Conditions for an energy difference from 2-RDM bounds: 7 electrons in 7 orbitals of CoC at 1.79 Å

CoC, with its nuclei 1.79 Å apart along z. We keep 7 electrons in 7 localized ROHF/def2-SVP orbitals of the quartet, and freeze the other 26. Filled in the mean field: 1 = σ(Co–C), 2 = dπ(Co). Half filled: 3 = dz²(Co), 4 = p(C), 5 = dx²−y²(Co). Empty: 6 = p′(C), 7 = σ*(Co–C).

H = Σ h_pq E_pq + ½ Σ (pq|rs)(E_pq E_rs − δ_qr E_ps), where E_pq = a_p†a_q + b_p†b_q, and a and b annihilate up and down electrons. Our bounds are for this finite model, defined by these rounded integrals, with h_pq = h_qp, (pq|rs) = (qp|rs) = (rs|pq) and all others zero. Repulsion integrals under 2 were replaced by their mean field. All energies are in millihartree.
h11 = −3064, h22 = −3935, h33 = −3752, h44 = −2392, h55 = −3937, h66 = −2424, h77 = −2285, h13 = −378, h17 = 78, h26 = 331, h37 = −522
(11|11) = 556, (11|22) = 416, (11|33) = 395, (11|44) = 449, (11|55) = 392, (11|66) = 476, (11|77) = 354, (22|22) = 837, (22|33) = 761, (22|44) = 316, (22|55) = 818, (22|66) = 332, (22|77) = 395, (33|33) = 777, (33|44) = 301, (33|55) = 783, (33|66) = 304, (33|77) = 388, (44|44) = 496, (44|55) = 303, (44|66) = 485, (44|77) = 304, (55|55) = 939, (55|66) = 307, (55|77) = 395, (66|66) = 586, (66|77) = 317, (77|77) = 313
(12|12) = 16, (13|13) = 21, (14|14) = 41, (15|15) = 3, (16|16) = 38, (17|17) = 84, (23|23) = 21, (24|24) = 3, (25|25) = 33, (26|26) = 49, (27|27) = 7, (34|34) = 4, (35|35) = 37, (36|36) = 2, (37|37) = 52, (45|45) = 2, (46|46) = 25, (47|47) = 12, (56|56) = 2, (57|57) = 8, (67|67) = 12
(11|13) = 38, (11|17) = −120, (11|26) = 19, (11|37) = 34, (22|13) = 83, (22|17) = 35, (22|26) = −135, (22|37) = 149, (33|13) = 84, (33|17) = 44, (33|26) = −122, (33|37) = 151, (44|13) = 16, (44|17) = −109, (44|26) = 37, (44|37) = 19, (55|13) = 78, (55|17) = 50, (55|26) = −137, (55|37) = 150, (66|13) = 19, (66|17) = −127, (66|26) = 54, (66|37) = 21, (77|13) = 28, (77|17) = −26, (77|26) = −22, (77|37) = 42
(12|16) = 16, (12|23) = 4, (12|27) = 3, (12|36) = −3, (12|67) = −7, (13|17) = −2, (13|26) = −17, (13|37) = 29, (14|25) = 3, (14|34) = −6, (14|47) = −13, (15|35) = 2, (15|57) = 4, (16|27) = −5, (16|36) = −3, (16|45) = 2, (16|67) = −17, (17|26) = −40, (17|37) = 13, (23|27) = 6, (23|36) = −5, (23|45) = −2, (23|67) = −2, (24|35) = 3, (24|46) = 5, (25|34) = −2, (25|47) = −2, (25|56) = −8, (26|37) = −36, (27|36) = −2, (35|46) = −2, (35|57) = 9

Let Δ be the energy of the lowest triplet with 6 electrons less that of the lowest quartet with 7, which is an ionization energy within these orbitals. The difference of two lower bounds only estimates Δ. A rigorous window takes each lower bound against the other state's upper bound, so its width is the sum of the two gaps. Which conditions narrow it? The variational 2-RDM (two-electron reduced density matrix) lower bound, or bootstrap, is a semidefinite program. Its unknowns are the one- and two-body moments (expectation values), and it minimizes ⟨H⟩ under conditions that the true state meets. The moments that it finds, the minimizer, need not be those of any state. They can be taken real, and averaged over spin rotations and the changes of orbitals' signs that leave H unchanged. For an open shell, averaging over rotations makes the program smaller but the bound weaker. We start with the sum rules ⟨N⟩ = 7, ⟨E_pq N⟩ = 7⟨E_pq⟩ and ⟨S²⟩ = 15/4 for the quartet, or ⟨N⟩ = 6, ⟨E_pq N⟩ = 6⟨E_pq⟩ and ⟨S²⟩ = 2 for the triplet, and with ⟨O†O⟩ ≥ 0 for every O that removes two electrons (the P condition), adds two (Q) or moves one (G). At each step we try further conditions, going on to larger ones, up to a limit, if none gains much. We shortlist them by their results, and from that list keep for both states the cheapest that narrows the window at least half as much as the best. Where a cost differs between the states we give the larger.

For orbital 1, say, α1 = a1†a1, β1 = b1†b1, α1′ = 1 − α1, n1 = E11, m1 = 2 − n1, q1 = n1 − 1, S1 is its spin, and z1, s1 and d1 project on zero, single and double occupation. Numbers are computed in floating point unless they are called proved. Proved bounds are rounded outwards. Unproved energies and gains can be off by 1 in their last digit, as we round them so that they add up. Working uses the printed numbers, an expectation value given without working uses the unrounded moments, and a 0 may be a small number rounded.

The upper bounds come from trial states. Their main configurations are given as the number of electrons in each orbital, with their weights rounded down.
With 7 electrons, the lowest quartet eigenvector is at −13607.110, with 2211100 86.9%, 2111110 3.8%, 1111111 2.4%, 1211101 2.0%, 1121110 1.5%, 1221100 0.76%.
With 6 electrons, the lowest triplet eigenvector is at −13343.819, with 2210100 75.3%, 2110110 13.5%, 1120110 2.8%, 1210101 2.2%, 1220100 1.3%, 2010120 0.95%.
They put Δ at 263.291.

Step 1. P, Q and G leave gaps of 39.170 and 28.205. So the difference of the two lower bounds has an error of +10.965, and the window on Δ has width 67.375.

We look at the quartet. We show a few of the moments, rounded, in units of 10⁻³. We mostly pick ones that differ a lot from the trial state's, or that a test below depends on.
moment | meaning | trial state | minimizer
d6 | p′(C) doubly occupied | 7 | 27
m2 | holes in dπ(Co) | 96 | 317
n6 | electrons in p′(C) | 98 | 291
m1n7 | holes in σ(Co–C) times electrons in σ*(Co–C) | 78 | 195
q4n6 | excess electrons in p(C) times electrons in p′(C) | 0 | −166
S1·S3 | spin correlation of σ(Co–C) and dz²(Co) | −14 | −32
E62 | an electron from dπ(Co) to p′(C) | 228 | 265
Against the trial state, the minimizer changes the terms of H that move no electrons by +45.01. Among the others, it saves most on moving an electron from dπ(Co) to p′(C) (−31.80), then an electron from σ(Co–C) to σ*(Co–C) (−19.39).

To find the numbered tests, we scan thousands of simple inequalities at the minimizer, and pick a few that it breaks, favouring short ones with a large estimated gain. For contrast, we sometimes add one that it meets.

(1) X = q4 + n6, the electrons in p(C) and p′(C) less 1, takes integer values, so X² ≥ X.
⟨X⟩ = ⟨q4 + n6⟩ = −110 + 291 = 181
⟨X²⟩ = ⟨1 + n6 − s4 + 2 d6 + 2 q4n6⟩ = 1000 + 291 − 887 + 2(27) + 2(−166) = 126
⟨½X(X − 1)⟩ = ½(126) − ½(181) = −27.5, which is impossible. The trial state gives 7.5.

(2) X = α3 + α7 − α1′ takes integer values, so X(X − 1) ≥ 0.
⟨½X(X − 1)⟩ = ⟨α1′ − α1′α3 − α1′α7 + α3α7⟩ = 66 − 53 − 58 + 34 = −11, which is impossible. The trial state gives 4.4. Mixing in 11/15.4 ≈ 71% of the trial state would repair it, so alone it can close at most that much of the gap.

We look at the triplet.
moment | meaning | trial state | minimizer
m2 | holes in dπ(Co) | 205 | 318
m2n6 | holes in dπ(Co) times electrons in p′(C) | 225 | 356
S2·S6 | spin correlation of dπ(Co) and p′(C) | −111 | −165
E62 | an electron from dπ(Co) to p′(C) | 382 | 350
E73 | an electron from dz²(Co) to σ*(Co–C) | 115 | 118
Against the trial state, the minimizer changes the terms of H that move no electrons by +10.61. Among the others, it saves most on moving an electron from dπ(Co) to p′(C) (−15.18), then an electron from dz²(Co) to σ*(Co–C) (−9.56), then a pair from σ(Co–C) to σ*(Co–C) (−6.40).

(3) Let T = S1 + S3 + S4, the spin of σ(Co–C), dz²(Co) and p(C), and X = s3 − s1 − s4. If just 3 is singly occupied, X = 1 and a spin is left over, so T² ≥ ¾. Otherwise X ≤ 0. So T² ≥ ¾X.
⟨T² − ¾X⟩ = ⟨(3/2) s1 + (3/2) s4 + 2 S1·S3 + 2 S1·S4 + 2 S3·S4⟩ = (3/2)(53) + (3/2)(9) + 2(−20) + 2(0) + 2(2) = 57, so it holds. The trial state gives 121.

Erdahl's T2 condition is ⟨O†O + OO†⟩ ≥ 0 for any sum O of products of a creator followed by two annihilators. The three-body terms cancel.
(4) This tests the amplitude for moving an electron from dπ(Co) to p′(C) with the T2 operators u = a5†a2a6, v = b5†a2b2 and w = b5†a6b6, writing (u,v) for ⟨u†v + vu†⟩.
(u,u) = ⟨α2α5′α6 + α2′α5α6′⟩ = ⟨α6 + α2′α5 − α2′α6 − α5α6⟩ = 149 + 71 − 144 − 70 = 6
(v,v) = ⟨α2β2β5′ + α2′β2′β5⟩ = ⟨1 − α2′ − β2′ − β5 + α2′β2′ + α2′β5 + β2′β5⟩ = 1000 − 159 − 159 − 509 + 21 + 114 + 71 = 379
(w,w) = ⟨β5′α6β6 + β5α6′β6′⟩ = ⟨β5 − β5α6 − β5β6 + α6β6⟩ = 509 − 105 − 70 + 28 = 362
(u,v) = ⟨a6†b5†b2a5⟩ = 75
(u,w) = ⟨−a5†b6†b5a2⟩ = −75
(v,w) = ⟨a6†b6†b2a2⟩ = −118
For O = 6u − v + w, (O,O) = 36(6) + 379 + 362 − 12(75) + 12(−75) − 2(−118) = −607, which is impossible. The trial state gives 225. So alone it can close at most 607/832 ≈ 73% of the gap.

T1 is like T2, but for products of three annihilators. Braces limit O to some orbitals. Three sets in braces give the orbitals for each of O's three factors. We can ask that a few orbitals have a positive reduced density matrix, with only the electron numbers and spins that the other orbitals can complete. Its higher moments are new unknowns, shared with any other condition on those orbitals.
A condition's cost is its number of Lagrange multipliers: one for an equation or inequality, and r(r + 1)/2 for each spin block with r rows, which makes 3724 for P, Q and G. Its gain is the rise in the bound when we add it and solve again.
To search for good orbitals for a type of condition, we estimate the gains of many choices for one state, solve with up to three of the most promising, and list the best for that state. Other candidates may just take the orbitals of a numbered test. In all we solve with 16 conditions, and list 12.
condition | cost | quartet's gain | triplet's gain | error | width
(2) alone | 1 | 0.714 | 0.157 | +10.408 | 66.504
(4) alone | 1 | 0.279 | 0.380 | +11.066 | 66.716
T2 on {5}†{2,6}{2,6} | 11 | 1.069 | 0.584 | +10.480 | 65.722
density matrix of {4,6} | 15 | 0.321 | 0.000 | +10.644 | 67.054
(1) for every choice of orbitals | 21 | 0.400 | 0.107 | +10.672 | 66.868
T1 on {1,3,7} | 37 | 2.481 | 0.244 | +8.728 | 64.650
T1 on {1}{1,3,7}{3,5,7} | 72 | 2.729 | 0.157 | +8.393 | 64.489
density matrix of {1,3,7} | 104 | 5.078 | 1.966 | +7.853 | 60.331
(3) for every choice of orbitals | 105 | 0.000 | 0.000 | +10.965 | 67.375
density matrices of {1,3,7} and {2,5,6} | 208 | 7.407 | 3.801 | +7.359 | 56.167
T2 on {1,2,5,6,7}†{1}{3,7} | 265 | 2.099 | 0.008 | +8.874 | 65.268
T2 on {1,3,7}†{2,5}{5,6} | 276 | 1.598 | 2.021 | +11.388 | 63.756
We keep the density matrix of {1,3,7}, and the gaps become 34.092 and 26.239.

Step 2. The quartet has the larger gap.
moment | meaning | trial state | minimizer
m2 | holes in dπ(Co) | 96 | 301
n6 | electrons in p′(C) | 98 | 301
m2n6 | holes in dπ(Co) times electrons in p′(C) | 105 | 357
S1·S4 | spin correlation of σ(Co–C) and p(C) | 13 | 25
E62 | an electron from dπ(Co) to p′(C) | 228 | 274

The negative eigenvalues of the whole T1 matrix, over spin orbitals, add up to −836 in those units, with most weight on products of the orbitals 256 (10%), 167 (7%), 346 (6%) and 157 (5%). Those of T2 add up to −2792, led by 5†26 (3%), 2†17 (3%), 1†16 (2%) and 2†34 (2%).

(5) The spin of p(C) can couple to σ(Co–C) only while that holds one electron, and S1·S4 is −¾ in a singlet and ¼ in a triplet. So S1·S4 ≤ ¼ s1.
⟨¼ s1 − S1·S4⟩ = ¼(77) − 25 = −5.75, which is impossible. The trial state gives 4.6.

(6) This tests the spins and occupations of dπ(Co), dx²−y²(Co) and p′(C) with the T2 operators u = a5†a2a6, v = b5†b2a6 and w = b5†a2b6.
(u,u) = ⟨α2α5′α6 + α2′α5α6′⟩ = ⟨α6 + α2′α5 − α2′α6 − α5α6⟩ = 150 + 62 − 134 − 81 = −3, which is already impossible
(v,v) = ⟨β2β5′α6 + β2′β5α6′⟩ = ⟨α6 + β2′β5 − β2′α6 − β5α6⟩ = 150 + 62 − 45 − 88 = 79
(w,w) = ⟨α2β5′β6 + α2′β5β6′⟩ = ⟨β6 + α2′β5 − α2′β6 − β5β6⟩ = 150 + 105 − 45 − 81 = 129
(u,v) = ⟨a2†b5†b2a5⟩ = −44
(u,w) = ⟨a5†b6†b5a6⟩ = 7
(v,w) = ⟨−a2†b6†b2a6⟩ = −90
For O = 4u + 3v + w, (O,O) = 16(−3) + 9(79) + 129 + 24(−44) + 8(7) + 6(−90) = −748, which is impossible. The trial state gives 67.

Doublet or quartet limits O to that spin.
We solve with 37 conditions, and list 11. From a long list like this one we also drop some at random, but never the best of all for that state.
condition | cost | quartet's gain | triplet's gain | error | width
T2 on {5}†{2}{6} | 4 | 0.359 | 0.162 | +7.656 | 59.810
density matrix of {1,4} | 15 | 0.258 | 0.000 | +7.595 | 60.073
density matrix of {2,5,6} | 104 | 2.329 | 1.835 | +7.359 | 56.167
T2 on {4,5}†{1,7}{1,3,7} | 157 | 1.357 | 0.138 | +6.634 | 58.836
density matrices of {2,4,6} and {2,5,6} | 208 | 5.199 | 1.892 | +4.546 | 53.240
T2 on {1,3,7}†{2,5}{2,6} | 276 | 1.171 | 2.566 | +9.248 | 56.594
quartet T2 on {1,2,7}†{1,2,6,7}{2,3,6,7} | 465 | 0.491 | 0.612 | +7.974 | 59.228
T1 on {2,6}{1,3,7}{1,3,5,7} | 543 | 3.568 | 1.986 | +6.271 | 54.777
density matrix of {2,3,5,6} | 878 | 9.336 | 4.722 | +3.239 | 46.273
quartet T2 on {1,2,3,6,7} | 1275 | 0.926 | 2.083 | +9.010 | 57.322
T2 on {4,5}†{1,2,6,7}{1,2,3,6,7} | 1386 | 2.984 | 1.047 | +5.916 | 56.300
We keep the density matrices of {2,4,6} and {2,5,6}, and the gaps become 28.893 and 24.347.

Step 3. The quartet has the larger gap.
moment | meaning | trial state | minimizer
m2 | holes in dπ(Co) | 96 | 232
n6 | electrons in p′(C) | 98 | 250
m2q3 | holes in dπ(Co) times excess electrons in dz²(Co) | 15 | 113
m2q5 | holes in dπ(Co) times excess electrons in dx²−y²(Co) | 0 | 9
E62 | an electron from dπ(Co) to p′(C) | 228 | 266

(7) X = m2 − q3 − q5, or 4 less the electrons in dπ(Co), dz²(Co) and dx²−y²(Co), takes integer values, so X² ≥ X.
⟨X⟩ = ⟨m2 − q3 − q5⟩ = 232 − 78 − 5 = 149
⟨X²⟩ = ⟨2 + m2 + 2 z2 − s3 − s5 − 2 m2q3 − 2 m2q5 + 2 q3q5⟩ = 2000 + 232 + 2(17) − 901 − 995 − 2(113) − 2(9) + 2(−4) = 118
⟨½X(X − 1)⟩ = ½(118) − ½(149) = −15.5, which is impossible. The trial state gives 16.5.

We solve with 24 conditions, and list 11.
condition | cost | quartet's gain | triplet's gain | error | width
(7) for every choice of orbitals | 35 | 0.246 | 0.181 | +4.481 | 52.813
density matrix of {2,3,5} | 104 | 0.340 | 0.301 | +4.507 | 52.599
T2 on {1,3,7}†{5}{1,3,7} | 216 | 1.107 | 0.110 | +3.549 | 52.023
doublet T1 on {1,3}{1,7}{2,4,5,6} | 406 | 3.620 | 0.498 | +1.424 | 49.122
doublet T1 on {1,3,7}{2,5,6}{1,3,5,6,7} | 1326 | 2.998 | 4.110 | +5.658 | 46.132
density matrices of {1,3,4,7} and {1,3,5,7} | 1756 | 6.330 | 2.210 | +0.426 | 44.700
T1 on {1,2,3,4,6,7} | 2695 | 4.772 | 5.743 | +5.517 | 42.725
quartet T2 on {1,2,3,4,6,7} | 4095 | 1.385 | 2.470 | +5.631 | 49.385
doublet T1 on {1,2,3,7}{1,5,6,7}{1,2,3,4,6,7} | 4095 | 6.138 | 5.197 | +3.605 | 41.905
doublet T1 | 6328 | 7.655 | 7.813 | +4.704 | 37.772
all of T1 | 6958 | 7.655 | 7.820 | +4.711 | 37.765
We keep the density matrices of {1,3,4,7} and {1,3,5,7}, and the gaps become 22.563 and 22.137.

Step 4. The quartet has the larger gap.
moment | meaning | trial state | minimizer
m2 | holes in dπ(Co) | 96 | 230
n6 | electrons in p′(C) | 98 | 234
m2q3 | holes in dπ(Co) times excess electrons in dz²(Co) | 15 | 112
E62 | an electron from dπ(Co) to p′(C) | 228 | 255
E53E64 | electrons from dz²(Co) to dx²−y²(Co) and from p(C) to p′(C) | 0 | 63

(8) This tests the amplitude for moving two electrons from dz²(Co) and p(C) to dx²−y²(Co) and p′(C) with the T2 operators u = b4†a5b5, v = b6†a3b5 and w = b6†b3a5.
(u,u) = ⟨β4′α5β5 + β4α5′β5′⟩ = ⟨β4 − β4α5 − β4β5 + α5β5⟩ = 463 − 155 − 308 + 4 = 4
(v,v) = ⟨α3β5β6′ + α3′β5′β6⟩ = ⟨β6 + α3β5 − α3β6 − β5β6⟩ = 117 + 194 − 92 − 45 = 174
(w,w) = ⟨β3α5β6′ + β3′α5′β6⟩ = ⟨β6 + β3α5 − β3β6 − α5β6⟩ = 117 + 194 − 81 − 75 = 155
(u,v) = ⟨−a5†b6†b4a3⟩ = −24
(u,w) = ⟨b5†b6†b4b3⟩ = 8
(v,w) = ⟨−a3†b5†b3a5⟩ = 151
For O = 2u + v − w, (O,O) = 4(4) + 174 + 155 + 4(−24) − 4(8) − 2(151) = −85, which is impossible. The trial state gives 23.3.

(9) X = m2 − q3 − 2 q5 takes integer values, so X² ≥ X.
⟨X⟩ = ⟨m2 − q3 − 2 q5⟩ = 230 − 75 − 2(4) = 147
⟨X²⟩ = ⟨5 + m2 + 2 z2 − s3 − 4 s5 − 2 m2q3 − 4 m2q5 + 4 q3q5⟩ = 5000 + 230 + 2(15) − 914 − 4(996) − 2(112) − 4(6) + 4(0) = 114
⟨½X(X − 1)⟩ = ½(114) − ½(147) = −16.5, which is impossible. The trial state gives 16.6. So alone it can close at most 16.5/33.1 ≈ 50% of the gap.

We solve with 9 conditions, and list 7.
condition | cost | quartet's gain | triplet's gain | error | width
(9) alone | 1 | 0.180 | 0.162 | +0.408 | 44.358
T2 on {4,6}†{5}{3,5} | 24 | 0.156 | 0.046 | +0.316 | 44.498
density matrices of {1,2,6}, {2,3,6}, {2,4,5} and {4,5,6} | 416 | 2.973 | 1.784 | −0.763 | 39.943
quartet T2 on {1,2,3,4,6,7} | 4095 | 0.225 | 1.580 | +1.781 | 42.895
quartet T2 on {1,2,3,5,6,7} | 4095 | 0.219 | 1.974 | +2.181 | 42.507
doublet T1 | 6328 | 3.993 | 6.570 | +3.003 | 34.137
all of T1 | 6958 | 3.993 | 6.570 | +3.003 | 34.137
We keep doublet T1, and the gaps become 18.570 and 15.567. The window is narrower, but the two errors cancel less well than before.

Step 5. The quartet has the larger gap.
moment | meaning | trial state | minimizer
m2 | holes in dπ(Co) | 96 | 240
s4 | p(C) singly occupied | 1000 | 897
z2 | dπ(Co) empty | 6 | 13
m2q3 | holes in dπ(Co) times excess electrons in dz²(Co) | 15 | 123
E62 | an electron from dπ(Co) to p′(C) | 228 | 240

(10) X = m2 − q3, or 3 less the electrons in dπ(Co) and dz²(Co), takes integer values, so X² ≥ X.
⟨X⟩ = ⟨m2 − q3⟩ = 240 − 91 = 149
⟨X²⟩ = ⟨1 + m2 + 2 z2 − s3 − 2 m2q3⟩ = 1000 + 240 + 2(13) − 895 − 2(123) = 125
⟨½X(X − 1)⟩ = ½(125) − ½(149) = −12, which is impossible. The trial state gives 16.5. So alone it can close at most 12/28.5 ≈ 42% of the gap.

We solve with 7 conditions, and list 5.
condition | cost | quartet's gain | triplet's gain | error | width
(10) alone | 1 | 0.132 | 0.000 | +2.871 | 34.005
(10) for every choice of orbitals | 21 | 0.132 | 0.000 | +2.871 | 34.005
density matrices of {2,4,5}, {3,4,5}, {4,5,6} and {4,5,7} | 416 | 0.084 | 0.033 | +2.952 | 34.020
quartet T2 on {1,2,3,4,5,6} | 4095 | 0.000 | 0.000 | +3.003 | 34.137
T2 on {1,2,3,6,7}†{1,2,3,6}{1,2,3,6,7} | 8535 | 1.161 | 1.172 | +3.014 | 31.804
We keep T2 on {1,2,3,6,7}†{1,2,3,6}{1,2,3,6,7}, and the gaps become 17.409 and 14.395.

In one more step we find no promising test that differs much from the earlier ones. We solve with 4 conditions, but find none that narrows the window, so we stop.

T2′ extends T2 by letting each of its two squares add its own single annihilators, on any of the same orbitals, to O.
For comparison, P, Q and G would leave 26.115 and 18.151 with all of T1 at a cost of 6958, or 15.602 and 8.991 with all of T2′ at a cost of 74781.

For the member of the multiplet with Sz = S, which S₊ annihilates, instead of the average over rotations, P, Q and G alone would cost 10675 and leave an energy gap of 13.555 for the quartet and 14.628 for the triplet.

For the conditions that we kept, the Lagrange multipliers write H as a constant plus terms with nonnegative expectation values (a sum-of-squares certificate, too long to print). Rounding them and the trial states, checking in exact arithmetic and rounding the result outwards proves −13624.520 ≤ E(quartet) ≤ −13607.110 and −13358.214 ≤ E(triplet) ≤ −13343.818.
So 248.896 ≤ Δ ≤ 280.702.